The equation of state of the mass-imbalanced Hubbard model on a chain with four-rings and four sites per cell

Spin-½ electrons move on an infinite one-dimensional lattice with sites A, B, C and D in each cell. Each cell's bonds, with the far end's cell offset in brackets, are of three types:
  α: A–D, B–C
  β: C–D
  γ: C–D(1), D–C(1)
Coordination numbers are 1 for A and B, and 4 for C and D.

  H = Σ_bonds [−t↑ T↑_ij − t↓ T↓_ij] + Σ_sites U d_i,

with T↑_ij = c†_i↑ c_j↑ + h.c., T↓_ij = c†_i↓ c_j↓ + h.c., n_i = n_i↑ + n_i↓ and d_i = n_i↑ n_i↓. Here t↑ = 1, t↓ = 0.8 and U = 6. Let e(n) be the ground-state energy per site at n electrons per site. What do bounds on it prove about the chemical potential, the charge gap at n = 1 and phase separation?

Bounds are rounded outwards (lower ones down, upper ones up), and the lines' intercepts down. Percentages come from the printed numbers.

Lower bounds come from Anderson's argument. In a symmetry-averaged state equivalent terms have equal means, so one cell of H − μ Σ n_i has the same mean as any cluster operator h with the same total coefficient for each type of term. That mean is at least the lowest level of h over all particle numbers. The equivalent sites are A ~ B and C ~ D. The coefficients are optimized on the sites A0 C0 D0 C1, and then on C0 D0 A1 B1 C1 D1 C2 D2, there with T_ij and S_i·S_j allowed on further pairs (T_ij = Σ_σ (c†_iσ c_jσ + h.c.) and S_i the spin at i), in 11 s a point. Sites are named by position, so B1 is site B of cell 1. Upper bounds are from matrix-product states of bond dimension up to 56. The gap between the two is given relative to the energy that the upper bound gains over uncorrelated sites, filled at random so as to minimize just the on-site terms.

At n = 1, with sites numbered from 1 as listed, the coefficients on four sites, at μ = 3, round to
  h = −1.6 T↓_13 − 0.8 T↓_23 − 1.6 T↓_34 − 2 T↑_13 − T↑_23 − 2 T↑_34 + 12 d_1 − 0.09 d_2 + 10.88 d_3 + 1.21 d_4 − 6 n_1 + 0.04 n_2 − 5.44 n_3 − 0.6 n_4.
With 0, 1, 2, … electrons the lowest levels are about 0.00, −8.05, −13.25, −14.412, −14.415, −14.420, −13.25, −8.05, 0.00. The proved minimum gives e ≥ [−14.4196 + 3 × 4]/4 ≥ −0.605. A separate certificate, not shown, has less rounded coefficients, and its own minimum over all particle numbers gives −0.604.

The table's other lower bounds, including all those on 8 sites, come from separate certificates that are not shown. Unless stated otherwise, what follows uses the better lower bound in each row. Each certificate holds at every density, as a line of slope μ below e(n).
n | lower bound, 4 sites | lower bound, 8 sites | upper bound | uncorrelated sites | gap | the better bound's line
1/8 | −0.413 | −0.374 | −0.333 | 0 | 12% | −0.1 − 2.195n
1/4 | −0.721 | −0.591 | −0.530 | 0 | 12% | −0.286 − 1.223n
1/2 | −0.982 | −0.789 | −0.697 | 0 | 13% | −0.655 − 0.268n
5/8 | −0.981 | −0.801 | −0.700 | 0 | 14% | −0.931 + 0.207n
3/4 | −0.923 | −0.745 | −0.662 | 0 | 13% | −1.206 + 0.614n
1 | −0.604 | −0.424 | −0.379 | 0 | 12% | −3.424 + 3n
5/4 | 0.577 | 0.755 | 0.847 | 1.500 | 14% | −5.978 + 5.386n
Exactly, e(0) = 0 and e(2) = 6.

Since e is convex, its slopes on either side of n lie between those of any chords to a lower and a higher density. The best chords give:
  n = 1/8: μ ≥ (−0.374 − 0)/0.125 ≥ −3.00 and μ ≤ (−0.530 + 0.374)/0.125 ≤ −1.24
  n = 1/4: μ ≥ (−0.591 + 0.333)/0.125 ≥ −2.07 and μ ≤ (−0.697 + 0.591)/0.25 ≤ −0.42
  n = 1/2: μ ≥ (−0.789 + 0.530)/0.25 ≥ −1.04 and μ ≤ (−0.662 + 0.789)/0.25 ≤ 0.51
  n = 5/8: μ ≥ (−0.801 + 0.530)/0.375 ≥ −0.73 and μ ≤ (−0.662 + 0.801)/0.125 ≤ 1.12
  n = 3/4: μ ≥ (−0.745 + 0.697)/0.25 ≥ −0.20 and μ ≤ (−0.379 + 0.745)/0.25 ≤ 1.47
  n = 1: μ ≥ (−0.424 + 0.662)/0.25 ≥ 0.95 and μ ≤ (0.847 + 0.424)/0.25 ≤ 5.09
  n = 5/4: μ ≥ (0.755 + 0.379)/0.25 ≥ 4.53 and μ ≤ (6 − 0.755)/0.75 ≤ 7.00
The charge gap at n = 1, the jump of the slope, is at most 5.09 − 0.95 = 4.14. Chords cannot show that it is positive.

If two densities coexist, e is linear between them. That rules out these pairs, and any that enclose them:
  0 and 1/4: mixed with weights 1/2 and 1/2, they have energy at least −0.296, but e(1/8) ≤ −0.333;
  1/8 and 1/2: mixed with weights 2/3 and 1/3, they have energy at least −0.513, but e(1/4) ≤ −0.530;
  1/4 and 3/4: mixed with weights 1/2 and 1/2, they have energy at least −0.668, but e(1/2) ≤ −0.697;
  1/2 and 1: mixed with weights 1/2 and 1/2, they have energy at least −0.607, but e(3/4) ≤ −0.662;
  3/4 and 5/4: mixed with weights 1/2 and 1/2, they have energy at least 0.005, but e(1) ≤ −0.379;
  1 and 2: mixed with weights 3/4 and 1/4, they have energy at least 1.182, but e(5/4) ≤ 0.847.

At a given μ the density minimizes e − μn. A line a + sn and a trial value Φ of e − μn then require a + (s − μ)n ≤ Φ.
  At μ = −0.5 the state with n = 1/2 reaches −0.447, so n ≥ (−0.447 + 0.286)/(−1.223 + 0.5) ≥ 0.22 and n ≤ (−0.447 + 1.206)/(0.614 + 0.5) ≤ 0.69.
  At μ = 1 the state with n = 3/4 reaches −1.412, so n ≥ (−1.412 + 0.931)/(0.207 − 1) ≥ 0.60 and n ≤ (−1.412 + 3.424)/(3 − 1) ≤ 1.01.
  At μ = 2.5 the state with n = 1 reaches −2.879, so n ≥ (−2.879 + 1.206)/(0.614 − 2.5) ≥ 0.88 and n ≤ (−2.879 + 5.978)/(5.386 − 2.5) ≤ 1.08.
  At μ = 4 the state with n = 1 reaches −4.379, so n ≥ (−4.379 + 3.424)/(3 − 4) ≥ 0.95 and n ≤ (−4.379 + 5.978)/(5.386 − 4) ≤ 1.16.